Ten pairs in 20 evenly spaced levels, with constant pairing

A grain has 20 twofold levels at ε₁, …, ε₂₀ = 0, 1, …, 19. With b_i† creating a pair in level i and n_i = b_i†b_i = 0 or 1, H = Σ 2ε_i n_i − Σ G_ij b_i†b_j, where G_ij = 0.5 for all i and j. Bound the lowest energy E of 20 electrons that are all paired (184,756 states).

Bounds are rounded outwards (lower ones down, upper ones up). Gaps come from the printed numbers.

The best single filling of ten levels gives E ≤ 90 − 5 = 85. Second-order perturbation theory lowers that by 0.5²/2 + 0.5²/4 + 0.5²/4 + 0.5²/6 + … (100 terms) ≈ 1.672, to 83.328, which the bounds below show to be over E. ⟨H⟩ is linear in the positive matrix P_ij = ⟨b_i†b_j⟩ of trace 10, and a single pair's energies are ≥ −1.58, 1.23, 3.34, 5.40, …, so E ≥ 10·(−1.58) = −15.80. Yang's cap of 10·11/20 = 11/2 on P's eigenvalues gives E ≥ (11/2)·(−1.58) + (9/2)·1.23 ≥ −3.16.

Projected BCS gives E ≤ 80.054 and diagonalization gives E ≤ 79.847, a gain of 5.153 on the single filling, and gaps are shares of that. Minimizing ⟨H⟩ under more and more conditions that every state obeys (⪰ 0 marks a Gram matrix) gives lower bounds:
(1) P ⪰ 0, ⟨n_i⟩ ≤ 1 and Σ⟨n_i⟩ = 10 (210 moments, 70 ms): E ≥ 21.149, gap 1139%. This optimum has |P(1,2)| = 1.00, above √((1 − ⟨n₁⟩)(1 − ⟨n₂⟩)) = √((1 − 1.00)(1 − 1.00)), which (2) forbids.
(2) Holes, ⟨b_i b_j†⟩ ⪰ 0 (210 moments, 60 ms): E ≥ 74.100, gap 112%.
(3) Positive density matrices for all 190 sets of two levels (400 moments, 0.5 s): E ≥ 74.100, no gain to these digits.
(4) ⟨n_i n_j⟩ ⪰ 0 and Σ_j ⟨n_i n_j⟩ = 10⟨n_i⟩ (400 moments, 0.5 s): E ≥ 79.497, gap 6.8%.
(5) The 40 matrices ⟨m b_i†b_j + (1 − m) b_j b_i†⟩ ⪰ 0, with m = n_k or 1 − n_k and i, j ≠ k (400 moments, 1 s): E ≥ 79.497, no gain to these digits.
At (5), dropping (2) gives 79.401, (3) gives 74.544 and (4) gives 77.481.

Some of the moments at some of these optima (uncertified), beside the trial states':
optimum | (1) | (2) | (4) | projected BCS | diagonalization
⟨n₁⟩ | 1.00 | 0.94 | 0.98 | 0.98 | 0.98
⟨n₇⟩ | 1.00 | 0.61 | 0.90 | 0.90 | 0.91
⟨n₈⟩ | 0.97 | 0.50 | 0.86 | 0.86 | 0.86
⟨n₉⟩ | 0.56 | 0.50 | 0.78 | 0.78 | 0.78
⟨n₁₀⟩ | 0.37 | 0.50 | 0.63 | 0.63 | 0.63
⟨n₁₁⟩ | 0.26 | 0.50 | 0.37 | 0.37 | 0.37
⟨n₁₂⟩ | 0.19 | 0.50 | 0.22 | 0.22 | 0.22
⟨n₁₃⟩ | 0.15 | 0.50 | 0.14 | 0.14 | 0.14
⟨n₁₄⟩ | 0.12 | 0.39 | 0.10 | 0.10 | 0.09
⟨n₂₀⟩ | 0.04 | 0.06 | 0.02 | 0.02 | 0.02
P(10,1) | 0.61 | 0.18 | 0.07 | 0.08 | 0.07
P(10,9) | 0.45 | 0.50 | 0.21 | 0.23 | 0.22
P(10,11) | 0.31 | 0.50 | 0.37 | 0.28 | 0.30
P(10,12) | 0.26 | 0.50 | 0.27 | 0.24 | 0.25
P(10,20) | 0.12 | 0.18 | 0.08 | 0.08 | 0.08
P's top eigenvalue | 10.00 | 5.55 | 2.40 | 2.36 | 2.34

In all, E is 79.497 to 79.847, with the lower bound from step (4), whose own certificate isn't printed. Other sectors are bounded by separate runs of step (5) and of the trial states. A single electron added to level 11 blocks it and brings ε = 10, for an energy of 91.596 to 91.834, while 10 pairs have 79.497 to 79.847 and 11 have 99.050 to 99.395. The first minus the mean of the other two, an odd–even difference, is 1.975 to 2.561, so an unpaired electron in this level costs energy.